A rank-one comparison for the transverse-field Ising model on a graph of five sites and five bonds

Each site has a spin ½ with Pauli matrices X, Y, Z, and a string is a product of these. Enclose the lowest eigenvalue E₀ of
  (a) H = −Z₁Z₂ + Z₁Z₃ + Z₂Z₃ + Z₃Z₄ + Z₄Z₅ − 2X₁ − 2X₂ − 2X₃ − 2X₄ − 2X₅
  (b) H = −2Z₁Z₂ − 2Z₁Z₃ − Z₂Z₃ − 2Z₃Z₄ − 2Z₄Z₅ − 5X₁ − 5X₂ − 4X₃ − 5X₄ − 4X₅
  (c) H = 2Z₁Z₂ + Z₁Z₃ + Z₂Z₃ + 2Z₃Z₄ + 2Z₄Z₅ − 2X₁ − 2X₂ − 3X₃ − 3X₄ − 2X₅

Bounds, including intermediate ones, are rounded outwards (lower ones down, upper ones up). Percentages come from the rounded numbers as printed.

(a) Write H = T + V, with T the field. Flipping all spins changes neither. In the Z basis and in binary order from all up, with the first spin kept up, V = 3, 1, −1, 1, −3, −5, −3, −1, 3, 1, −1, 1, 1, −1, 1, 3. Adding the two minima gives E₀ ≥ −10 − 5 = −15.

By Perron–Frobenius the ground state is even under that flip, and an even excitation of T's ground state φ reverses at least two X's. In the even sector, T's lowest level is −10 and its next is Δ = 2(2 + 2) = 8 higher, so there T ≥ −2 − 8|φ⟩⟨φ|. With D = V + 8.76, this gives H + 10.76 ≥ D − Δ|φ⟩⟨φ|. As D is positive, the right side is nonnegative just when ⟨φ|D⁻¹|φ⟩ ≤ 1/Δ, and φ weights all configurations equally. Counting equal values of V together, 16⟨φ|D⁻¹|φ⟩ is
  1/3.76 + 2/5.76 + 4/7.76 + 6/9.76 + 3/11.76 ≤ 1.9985 ≤ 16/8,
which proves E₀ ≥ −10.76.

For an upper bound, take these blocks side by side (unnormalized, with Z = 1 on ↑):
  3|↑↑↑⟩ + 5|↑↑↓⟩ + 3|↑↓↑⟩ + 3|↑↓↓⟩ + 3|↓↑↑⟩ + 3|↓↑↓⟩ + 5|↓↓↑⟩ + 3|↓↓↓⟩ on sites 1, 2 and 3, with ⟨X₁⟩ = ⟨X₂⟩ = ⟨X₃⟩ = 12/13, ⟨Z₃⟩ = 0, ⟨Z₁Z₂⟩ = 4/13, ⟨Z₁Z₃⟩ = ⟨Z₂Z₃⟩ = −4/13
  3|↑↑⟩ + 4|↑↓⟩ + 4|↓↑⟩ + 3|↓↓⟩ on sites 4 and 5, with ⟨X₄⟩ = ⟨X₅⟩ = 24/25, ⟨Z₄⟩ = 0, ⟨Z₄Z₅⟩ = −7/25
A term's mean is the product of its parts' means in the blocks. This gives ⟨H⟩ = −4/13 − 4/13 − 4/13 − 7/25 − 2·(12/13) − 2·(12/13) − 2·(12/13) − 2·(24/25) − 2·(24/25) = −3439/325 ≤ −10.5815.

Hence −10.76 ≤ E₀ ≤ −10.5815, a gap of 31% of the trial energy's depth below the lowest level of the field alone (at −10). Numerically (uncertified) E₀ ≈ −10.7264, so the upper bound has 81% of the slack.

(b) Now V = −9, −5, −1, −5, 1, 5, 1, −3, −3, 1, 5, 1, 3, 7, 3, −1. Adding the two minima gives E₀ ≥ −23 − 9 = −32.

In the even sector, T's lowest level is −23 and its next is Δ = 2(4 + 4) = 16 higher, so there T ≥ −7 − 16|φ⟩⟨φ|. With D = V + 17.21, this gives H + 24.21 ≥ D − Δ|φ⟩⟨φ|. Then 16⟨φ|D⁻¹|φ⟩ is
  1/8.21 + 2/12.21 + 2/14.21 + 2/16.21 + 4/18.21 + 2/20.21 + 2/22.21 + 1/24.21 ≤ 0.9998 ≤ 16/16,
which proves E₀ ≥ −24.21.

For an upper bound, start from the state with X₁ = X₂ = X₃ = X₄ = X₅ = 1. With c = cos θ and s = sin θ, U = exp(iθG/2) has U†PU = cP + i·sPG if P anticommutes with G. Apply U in turn for
  G = Z₄Y₅, c₁ = 40/41, s₁ = 9/41
  G = Y₃Z₄, c₂ = 40/41, s₂ = 9/41
  G = Y₁Z₃, c₃ = 40/41, s₃ = 9/41
  G = Z₁Y₂, c₄ = 40/41, s₄ = 9/41
Only products of the fixed strings have nonzero means in the starting state, so ⟨Z₁Z₂⟩ = s₄ = 9/41, ⟨Z₁Z₃⟩ = s₃ = 9/41, ⟨Z₂Z₃⟩ = s₃s₄ = 81/1681, ⟨Z₃Z₄⟩ = s₂ = 9/41, ⟨Z₄Z₅⟩ = s₁ = 9/41, ⟨X₁⟩ = c₃c₄ = 1600/1681, ⟨X₂⟩ = c₄ = 40/41, ⟨X₃⟩ = c₂c₃ = 1600/1681, ⟨X₄⟩ = c₁c₂ = 1600/1681, ⟨X₅⟩ = c₁ = 40/41. This gives ⟨H⟩ = −2·(9/41) − 2·(9/41) − 81/1681 − 2·(9/41) − 2·(9/41) − 5·(1600/1681) − 5·(40/41) − 4·(1600/1681) − 5·(1600/1681) − 4·(40/41) ≤ −23.9101.

Hence −24.21 ≤ E₀ ≤ −23.9101, a gap of 33% of the trial energy's depth below the lowest level of the field alone (at −23). Numerically E₀ ≈ −23.9994, so the lower bound has 70% of the slack.

(c) Now V = 8, 4, 0, 4, 0, −4, 0, 4, 2, −2, −6, −2, −2, −6, −2, 2. Adding the two minima gives E₀ ≥ −12 − 6 = −18.

In the even sector, T's lowest level is −12 and its next is Δ = 2(2 + 2) = 8 higher, so there T ≥ −4 − 8|φ⟩⟨φ|. With D = V + 9.68, this gives H + 13.68 ≥ D − Δ|φ⟩⟨φ|. Then 16⟨φ|D⁻¹|φ⟩ is
  2/3.68 + 1/5.68 + 4/7.68 + 3/9.68 + 2/11.68 + 3/13.68 + 1/17.68 ≤ 1.9974 ≤ 16/8,
which proves E₀ ≥ −13.68.

For an upper bound, take these blocks side by side:
  2|↑↑⟩ + 3|↑↓⟩ + 3|↓↑⟩ + 2|↓↓⟩ on sites 1 and 2, with ⟨X₁⟩ = ⟨X₂⟩ = 12/13, ⟨Z₁⟩ = ⟨Z₂⟩ = 0, ⟨Z₁Z₂⟩ = −5/13
  3|↑↑↑⟩ + 4|↑↑↓⟩ + 6|↑↓↑⟩ + 4|↑↓↓⟩ + 4|↓↑↑⟩ + 6|↓↑↓⟩ + 4|↓↓↑⟩ + 3|↓↓↓⟩ on sites 3, 4 and 5, with ⟨X₃⟩ = ⟨X₅⟩ = 72/77, ⟨Z₃⟩ = 0, ⟨X₄⟩ = 68/77, ⟨Z₃Z₄⟩ = ⟨Z₄Z₅⟩ = −27/77
This gives ⟨H⟩ = 2·(−5/13) + 2·(−27/77) + 2·(−27/77) − 2·(12/13) − 2·(12/13) − 3·(72/77) − 3·(68/77) − 2·(72/77) = −1886/143 ≤ −13.1888.

Hence −13.68 ≤ E₀ ≤ −13.1888, a gap of 41% of the trial energy's depth below the lowest level of the field alone (at −12). Numerically E₀ ≈ −13.3019, so the lower bound has 77% of the slack.